Temple's bound for H₅⁴⁺ as a piece of the body-centred cubic lattice

Nuclei 1–5, each of charge 1, are fixed at (0,0,0), (0,2,0), (1,1,1), (2,2,0) and (3,3,1), in units of 4/√3. An electron in ℝ³, at distances r₁, …, r₅ from them, has H = −½Δ − 1/r₁ − … − 1/r₅ in atomic units. We enclose its ground energy E from a trial function's mean ⟨H⟩ and variance σ².

Bounds are rounded outwards (lower ones down, upper ones up), and gaps come from the printed numbers. Each basis's ⟨H⟩ and Eckart's numerator are rounded up, and ρ and Eckart's denominator down.

The point group is C₁, and no two sites are equivalent. The distances, which the sums use unrounded, are
site | to 1 | to 2 | to 3 | to 4 | to 5 | others' charge/distance, summed | ⟨H⟩ in its 1s orbital
1 | 0 | 4.62 | 4 | 6.53 | 10.1 | 0.719 | −1.22
2 | 4.62 | 0 | 4 | 4.62 | 7.66 | 0.814 | −1.31
3 | 4 | 4 | 0 | 4 | 6.53 | 0.903 | −1.40
4 | 6.53 | 4.62 | 4 | 0 | 4 | 0.870 | −1.37
5 | 10.1 | 7.66 | 6.53 | 4 | 0 | 0.633 | −1.13

If ρ is at most the next level, then ⟨(H−E)(H−ρ)⟩ ≥ 0, so E ≥ ⟨H⟩ − σ²/(ρ − ⟨H⟩) once ⟨H⟩ < ρ. Birman–Schwinger with N Sturmian shells on each of the 5 sites and a bounded tail certifies these floors under the first three levels:
N | lowest | second | third | time
2 | −2.73 | −2.73 | −2.73 | 20 ms
4 | −1.70 | −1.66 | −1.64 | 50 ms
6 | −1.53 | −1.43 | −1.40 | 0.2 s
8 | −1.50 | −1.38 | −1.33 | 1.6 s
9 | −1.485 | −1.367 | −1.318 | 3.6 s
So take ρ = −1.37.

As a first trial function u, add up
2e^(−0.6r₁²);
e^(−0.08r₂²) + 4e^(−0.6r₂²);
2e^(−0.08r₃²) + 10e^(−0.6r₃²);
e^(−0.08r₄²) + 6e^(−0.6r₄²);
e^(−0.6r₅²).
With T = −½Δ and V = T − H, normalized u has ⟨T⟩ = 0.3148, ⟨V⟩ = 1.7137, ‖Tu‖² = 0.373, 2⟨Tu,Vu⟩ = 1.636 and ⟨V²⟩ = 3.500. So ⟨H⟩ is in [−1.3990, −1.3989] and σ² = ‖Hu‖² − ⟨H⟩² ≈ 0.373 − 1.636 + 3.500 − 1.957, from unrounded integrals, is at most 0.281, which gives E ≥ −1.3990 − 0.281/0.0289 ≥ −11.2.

Now give each site Gaussians with exponents 0.015×2.5ʲ, j = 0–31 for s, 1–10 for p, 1–6 for d and 2–4 for f; the interval integrals take 9.1 s. Temple uses the Ritz vector, and Lehmann's bound is Temple's maximized over the basis, which grows in j or in angular momentum, whichever gives the smaller σ². The split is the percentage of σ² within 0.15 of a site, from 0.15 to 1.5, and beyond 1.5 (uncertified).
basis | size | ⟨H⟩ | σ² ≤ | split | Temple | Lehmann | its gap/(−E)
s, j≤3 | 20 | −1.387 | 0.215 | 35/51/14 | −14.04 | −13.73 | 839%
sp, j≤3 | 65 | −1.417 | 0.183 | 39/53/8 | −5.32 | −5.02 | 245%
sp, j≤6 | 125 | −1.467 | 0.174 | 86/13/1 | −3.27 | −2.86 | 95%
sp, j≤10 | 205 | −1.469 | 0.0386 | 95/2/3 | −1.86 | −1.82 | 24%
sp, j≤15 | 230 | −1.4695 | 0.00555 | 69/8/23 | −1.526 | −1.523 | 3.6%
sp, j≤20 | 255 | −1.4695 | 0.00221 | 23/20/57 | −1.492 | −1.488 | 1.3%
spd, j≤20 | 405 | −1.47054 | 0.000515 | 77/5/18 | −1.4757 | −1.4755 | 0.34%
spd, j≤25 | 430 | −1.47054 | 0.000161 | 27/16/57 | −1.4722 | −1.4720 | 0.099%
spdf, j≤25 | 535 | −1.470584 | 5.76×10⁻⁵ | 70/9/21 | −1.47116 | −1.47112 | 0.036%
spdf, j≤31 | 565 | −1.470584 | 2.09×10⁻⁵ | 15/26/59 | −1.47080 | −1.47076 | 0.012%
In the last row Temple's bound is 2.09×10⁻⁵/0.101 ≈ 0.00021 under ⟨H⟩, and beats the Sturmian floor −1.485.

Raising the top exponent from 143 to 13970 divides σ² by 7.0 and lifts Temple's bound by 0.33, while the unrounded ⟨H⟩ moves by 1×10⁻⁵. A missing cusp costs variance in proportion to (charge × ψ)² at the site. The best ψ has |ψ| = 0.079 at {1}, |ψ| = 0.18 at {2}, |ψ| = 0.39 at {3}, |ψ| = 0.24 at {4} and |ψ| = 0.022 at {5}, which, counting every site, predicts shares of 3%, 13%, 61%, 23% and <1%; within 0.15 of the sites, the row sp, j≤10 has 2%, 13%, 61%, 23% and <1%.

Leaving out some of the 565 functions moves the two unrounded bounds as follows:
left out | ⟨H⟩ rises by | Lehmann falls by
j>10 | 9.7×10⁻⁶ | 0.32
exponents up to 0.0375 | 3.6×10⁻⁷ | 8.5×10⁻⁶
p | 0.0025 | 0.044
d | 0.00074 | 0.011
f | 3.9×10⁻⁵ | 0.00088
those on {1} | 0.0017 | 0.0056
those on {2} | 0.0075 | 0.018
those on {3} | 0.036 | 0.095
those on {4} | 0.012 | 0.012
those on {5} | 0.00016 | 0.00075

The second level's floor from N = 4, −1.66, is under E itself and can't serve as ρ. With ρ = −1.43 from N = 6, Temple's last gap would be 0.00051 in place of 0.00021. Lehmann's method with two levels under ρ = −1.32 gives E ≥ −1.47070. Its floor for the second level, with the second Ritz value, puts that level in [−1.34607, −1.34543], which is [0.12451, 0.12527] above E. By Eckart's inequality, at most (⟨H⟩ − E)/(ρ − E) ≤ 0.00012/0.100 ≤ 0.0012 of the last Ritz vector's squared norm lies outside the true state. Altogether −1.4707 ≤ E ≤ −1.470584.